Barta's bound for the XY model on a 9-site fragment of the simple cubic lattice

For 9 spins 1/2, H = Σ (SᵢˣSⱼˣ + SᵢʸSⱼʸ) over 11 bonds: 1–2, 1–5, 2–6, 3–4, 3–5, 4–6, 5–6, 5–7, 5–8, 7–9, 8–9. Bound the lowest energy E with total Sᶻ = 1/2, and the step from E to the lowest energy with Sᶻ = 3/2.

Bounds are rounded outwards (lower ones down, upper ones up) unless marked “about”, and the stars' minima are rounded down. Errors and the step's range come from the printed bounds.

Rotating the sublattice {2,4,5,9} by π about z (Marshall) makes every exchange element −1/2, so E ≥ min Hψ/ψ for any ψ > 0 on the 126 configurations with 4 spins down. If a counts antiparallel bonds, ψ = 1 has Hψ/ψ = −0.5a. As a is at most 11 and averages 11×2×4×5/(9×8) = 55/9, −5.5 ≤ E ≤ −3.055.

Take ψ = tᵃ with t = 1.16. Exchanging an antiparallel bond's spins adds −½t^(the change in a) to the diagonal energy. The worst configuration at each a:
a | configurations | down spins of the worst | Hψ/ψ
11 | 1 | {2,4,5,9} | −½(4t⁻² + 2t⁻³ + 4t⁻⁵ + t⁻⁶) ≥ −3.285
9 | 9 | {1,3,6,9} | −½(2 + 2t⁻¹ + 3t⁻² + 2t⁻³) ≥ −3.618
8 | 8 | {2,4,7,8} | −½(2t + 2 + 2t⁻¹ + 2t⁻²) ≥ −3.766
7 | 27 | {2,3,6,9} | −½(2t² + t + 2 + t⁻¹ + t⁻²) ≥ −3.729
6 | 37 | {1,5,6,7} | −½(2t³ + t² + t + 1 + t⁻¹) ≥ −3.745
5 | 30 | {1,3,5,7} | −½(t⁴ + t³ + 3t²) ≥ −3.705
4 | 11 | {1,2,7,9} | −½(3t³ + t²) ≥ −3.015
3 | 3 | {1,2,4,6} | −½(t⁴ + t³ + t²) ≥ −2.359
So E ≥ −3.766. Raising t worsens the row a = 6, and lowering it a = 8. Numerically, those values of a hold 26% and 14% of the true state's weight.

For comparison, a star of d bonds with Sᶻ = m has its lowest level at −Δ/4 − ½√((d+1)²/4 + (Δ² − 1)m²) if |m| ≤ (d − 1)/2, where Δ = 0 is the zz coupling. Its polarized states, at Δd/4, lie higher. H is the sum of the stars of 2 and 5 bonds around {2,4,5,9}, with the minima −½√(1.5² − 1×0.5²) and −6/4, so E ≥ −3×0.708 − 1.5 = −3.624.

The eigenvector certifies −3.34725 ≤ E ≤ −3.34724. Barta's and Rayleigh's bounds, each optimized, with parameters counted after symmetry and errors relative to that upper end:
  tᵃ (1 parameter): −3.762 (12%) and −3.258 (2.7%)
  a factor per bond and site (11 parameters): −3.488 (4.2%) and −3.320 (0.81%)
  + pairs at distance 2 (18 parameters): −3.380 (0.98%) and −3.34674 (0.015%)
  + all pairs (18 parameters): −3.380 (0.98%) and −3.34674 (0.015%)
Rayleigh's best t is about 1.192, and at its unrounded value Barta's bound is about −4.0.

With 3 spins down, such functions give [−3.02, −2.9765]. So by them alone the step lies between −3.02 + 3.34674 = 0.32674 and −2.9765 + 3.38 = 0.4035. That sector's eigenvector certifies [−2.97785, −2.97784], and the two eigenvectors narrow the difference to [0.36939, 0.36941].